A wire network of seven cells at flux 1/4 per square

1 2 3 3 3
4 5 3 3 3
4 6 6 3 7

Equal digits mark the unit squares of one cell, and thin wires follow the cells' outlines. With f = 1/4 flux quanta per square, bound the lowest eigenvalue λ of (−i d/ds − a)², where a is the vector potential along a wire and junctions are Kirchhoff. In a superconductor, λ sets the Little–Parks shift of Tc.

Bounds are rounded outwards (lower ones down, upper ones up). Percentages come from the printed bounds.

From the picture's lower left corner, the junctions are at A(1, 3), B(2, 3), C(0, 2), D(1, 2), E(2, 2), F(1, 1), G(2, 1), H(5, 1), I(1, 0), J(3, 0), K(4, 0). A ring of length P whose flux is δ from an integer costs at least (2πδ/P)². Share out each wire's kinetic energy among rings:

cells enclosed | wires | P | flux | level | share | share×level ≥
4 | CD CI DF FI | 6 | 1/2 | π²/36 | 1/4 | 0.0685
6 | FG FI GJ IJ | 6 | 1/2 | π²/36 | 1/4 | 0.0685
7 | HK HK′ | 4 | 1/4 | π²/64 | 1/4 | 0.0385
1, 2 | AB AC BE CD DE | 6 | 1/2 | π²/36 | 1/4 | 0.0685
2, 5 | AB AD BE DF EG FG | 6 | 1/2 | π²/36 | 1/4 | 0.0685
3, 5, 6 | BE BH DE DF FI HK′ IJ JK | 14 | 5/2 | π²/196 | 1/4 | 0.0125
3, 6, 7 | BE BH EG FG FI HK IJ JK | 14 | 5/2 | π²/196 | 1/4 | 0.0125
2, 3, 5, 7 | AB AD BH DF FG GJ HK JK | 14 | 5/2 | π²/196 | 1/4 | 0.0125
2, 3, 4, 5, 6, 7 | AB AD BH CD CI HK IJ JK | 16 | 7/2 | π²/256 | 1/4 | 0.0096

No wire's shares may exceed 1 in all, and each wire collects share×level from every ring through it. The phase θ is for later.

wire | cells beside it | ℓ | θ = 2πf∫x dy | share used | cost per probability
AB | 2 | 1 | 0 | 1 | 0.0685 + 0.0685 + 0.0125 + 0.0096 = 0.1591
AC | 1 | 2 | 0 | 1/4 | 0.0685
AD | 1, 2 | 1 | −π/2 | 3/4 | 0.0685 + 0.0125 + 0.0096 = 0.0906
BE | 2, 3 | 1 | −π | 1 | 0.0685 + 0.0685 + 0.0125 + 0.0125 = 0.1620
BH | 3 | 5 | −5π | 1 | 0.0125 + 0.0125 + 0.0125 + 0.0096 = 0.0471
CD | 1, 4 | 1 | 0 | 3/4 | 0.0685 + 0.0685 + 0.0096 = 0.1466
CI | 4 | 3 | 0 | 1/2 | 0.0685 + 0.0096 = 0.0781
DE | 2, 5 | 1 | 0 | 1/2 | 0.0685 + 0.0125 = 0.0810
DF | 4, 5 | 1 | −π/2 | 1 | 0.0685 + 0.0685 + 0.0125 + 0.0125 = 0.1620
EG | 3, 5 | 1 | −π | 1/2 | 0.0685 + 0.0125 = 0.0810
FG | 5, 6 | 1 | 0 | 1 | 0.0685 + 0.0685 + 0.0125 + 0.0125 = 0.1620
FI | 4, 6 | 1 | −π/2 | 1 | 0.0685 + 0.0685 + 0.0125 + 0.0125 = 0.1620
GJ | 3, 6 | 2 | −3π/2 | 1/2 | 0.0685 + 0.0125 = 0.0810
HK | 7 | 2 | −5π/2 | 1 | 0.0385 + 0.0125 + 0.0125 + 0.0096 = 0.0731
HK′ | 3, 7 | 2 | −2π | 1/2 | 0.0385 + 0.0125 = 0.0510
IJ | 6 | 2 | 0 | 1 | 0.0685 + 0.0125 + 0.0125 + 0.0096 = 0.1031
JK | 3 | 1 | 0 | 1 | 0.0125 + 0.0125 + 0.0125 + 0.0096 = 0.0471

The cheapest wire bounds the whole, so λ ≥ 0.0471, set by BH and JK. From above, London's trial state has constant modulus. If its phase winds (0, 0, 2, 1, 0, 1, 0) times around the cells, its loop currents 2πj obey Kirchhoff's equations, with lengths as resistances and winding − flux as the source:

4j₁ − j₂ − j₄ = −1/4
−j₁ + 4j₂ − j₃ − j₅ = −1/4
−j₂ + 12j₃ − j₅ − 2j₆ − 2j₇ = 2 − 7/4
−j₁ + 6j₄ − j₅ − j₆ = 1 − 1/2
−j₂ − j₃ − j₄ + 4j₅ − j₆ = −1/4
−2j₃ − j₄ − j₅ + 6j₆ = 1 − 1/2
−2j₃ + 4j₇ = −1/4

Thus j ≈ (−0.06186, −0.08141, 0.01885, 0.08395, −0.03261, 0.09817, −0.05308), and Σj×(right side) ≈ 0.1530. Times 4π², over the total length 28, this gives λ ≤ 0.2158. The windings (0, 0, 2, 1, 0, 0, 0) give the next-lowest value, 0.2298.

Solving on each wire gives an exact count. The levels below k² number Σ⌊kℓ/π⌋ plus the negative pivots of the Hermitian matrix with diagonal Σ cot kℓ and off-diagonals −Σexp(iθ)/sin kℓ.

Here every kℓ is below π, so only the pivots count.

k | pivots, A to K | count
0.3517 | 6.63, 3.99, 4.00, 6.92, 4.91, 6.69, 3.81, 1.70, 2.71, 4.02, 0.0026 | 0
0.3518 | 6.63, 3.99, 3.99, 6.91, 4.91, 6.68, 3.81, 1.70, 2.71, 4.01, −0.0011 | 1

The count gives 0.123692 ≤ λ ≤ 0.123764. The rings reach 38% of that upper bound, and London's exceeds it by 74%.

The three methods at this and other fields:

flux f | rings' bound, best shares | λ | London's bound | windings
1/16 | 0.0240 | 0.0451 to 0.0452 | 0.0470 | (0, 0, 1, 0, 0, 0, 0)
1/8 | 0.0385 | 0.0685 to 0.0686 | 0.106 | (0, 0, 1, 0, 0, 0, 0)
3/16 | 0.0543 | 0.107 to 0.108 | 0.177 | (0, 0, 2, 1, 0, 0, 0)
1/4 | 0.0503 | 0.123692 to 0.123764 | 0.216 | (0, 0, 2, 1, 0, 1, 0)
3/8 | 0.0463 | 0.164 to 0.165 | 0.262 | (0, 1, 3, 1, 0, 1, 0)
1/2 | 0.0617 | 0.175 to 0.176 | 0.311 | (0, 1, 4, 1, 0, 1, 0)